Entropy of a four-state model with exclusions up to second neighbours on the square lattice

Each site of the infinite square lattice is in one of the states a, b, c, d. Horizontal, vertical and diagonal neighbours may not form the pairs ad, bc, cc, cd or dd, in either order. All allowed configurations have weight 1. Bound κ = lim Z^(1/N), where Z sums these weights on a rectangle of N sites with free boundaries. The entropy per site is ln κ.

Bounds are rounded outwards (lower ones down, upper ones up), and the gaps between them come from the printed numbers.

Let λₙ and μₙ be the growth factors of Z per row on an open strip and on a cylinder, with rows of n sites. Building Z column by column instead uses a matrix S that is symmetric, because the weights are mirror symmetric. Rayleigh's principle for S, with half of a strip as trial vector, gives κ^(n−m) ≥ λₙ/λₘ for odd m < n, and tr Sⁿ gives κⁿ ≤ μₙ for even n (Calkin–Wilf).

Each growth factor is the top eigenvalue of a transfer matrix T. Rows equivalent under spatial symmetry or exchanging a with b and c with d form one class, as do those joined by a slash, which continue alike. Entry (i, j) sums the weights of all rows of class j that can follow one of class i. Rows that are forbidden, or that nothing can follow, are left out.

Strip of 1, on a, c: T = [2 1; 1 0], so λ₁ = 1 + √2 ≈ 2.4142.
Strip of 2, on aa, ab, ac: T = [2 2 2; 2 2 0; 1 0 0] has the characteristic factor x³ − 4x² − 2x + 4, so λ₂ ≈ 4.2491. Closing it changes nothing, so μ₂ = λ₂.
Strip of 3, on aaa, aab, aac, aba, abd, aca/cac: T = [2 4 2 2 2 2; 2 4 1 2 1 0; 1 1 1 0 0 0; 2 4 0 2 0 0; 1 1 0 0 0 0; 1 0 0 0 0 0] maps (35, 32, 9, 30, 8, 4) to (300, 275, 76, 258, 67, 35), so 67/8 ≤ λ₃ ≤ 35/4. Numerically, λ₃ ≈ 8.5787.
Cylinder of 3, on aaa, aab, aac: T = [2 6 3; 2 6 0; 1 0 0] has the characteristic factor x³ − 8x² − 3x + 18, so μ₃ ≈ 8.0959.
Strip of 4, on aaaa, aaab, aaac, aaba, aabb, aabd, aaca, abab/abba, abac/abbd, abdb, acac/caac, cabd: T = [2 4 2 4 2 2 2 4 4 2 3 0; 2 4 1 4 2 1 1 4 2 1 0 0; 1 1 1 1 1 0 1 0 0 0 0 0; 2 4 1 4 2 1 0 4 2 0 0 0; 2 4 2 4 2 2 0 4 4 0 0 1; 1 1 0 1 1 1 0 0 0 0 0 0; 1 1 1 0 0 0 0 0 0 0 0 0; 2 4 0 4 2 0 0 4 0 0 0 0; 1 1 0 1 1 0 0 0 0 0 0 0; 1 1 0 0 0 0 0 0 0 0 0 0; 1 0 0 0 0 0 0 0 0 0 0 0; 0 0 0 0 1 0 0 0 0 0 0 0], so λ₄ ≈ 17.164.
Cylinder of 4, on aaaa, aaab, aaac, aabb/abab, abac, acac: T = [2 8 4 6 4 2; 2 8 1 6 1 0; 1 1 1 0 0 0; 2 8 0 6 0 0; 1 1 0 0 0 0; 1 0 0 0 0 0] maps (260, 246, 33, 242, 31, 16) to (4228, 4004, 539, 3940, 506, 260), so 260/16 ≤ μ₄ ≤ 539/33. Numerically, μ₄ ≈ 16.277.

Each eigenvalue lies between a Rayleigh quotient and the largest ratio (Tv)ᵢ/vᵢ of a positive vector (Collatz–Wielandt), and what follows uses those enclosures unrounded, or the exact values. The table takes the best m, and gives the least gap so far in ln κ over the entropy, Δ ≈ 0.697 per site.
n | m | κ ≥ | κ ≤ | gap/Δ | time
2 | 1 | 1.7600 | 2.0614 | 23% | <0.01 s
3 | 1 | 1.8850 | – | 13% | <0.01 s
4 | 3 | 2.0008 | 2.0086 | 0.56% | <0.01 s
5 | 3 | 2.0045 | – | 0.29% | <0.01 s
6 | 5 | 2.00785 | 2.00802 | 0.012% | 0.02 s
7 | 5 | 2.007929 | – | 0.0065% | 0.02 s
8 | 7 | 2.0079982 | 2.0080016 | 0.00024% | 0.8 s
9 | 7 | 2.0079998 | – | 0.00013% | 0.8 s

Parity matters here: λ₃/λ₂ = 2.019 exceeds κ and μ₃^(1/3) = 2.007963 is below κ.

Altogether 2.0079998 ≤ κ ≤ 2.0080016, so 0.69713910 ≤ ln κ ≤ 0.69714000. With activities exp(∓0.002) for state a, μ₈ gives κ ≤ 2.0060041 and κ ≤ 2.0100037. By convexity, with κ ≥ 2.0079998, its share ρ of the sites obeys 0.4971 ≤ ρ ≤ 0.4988.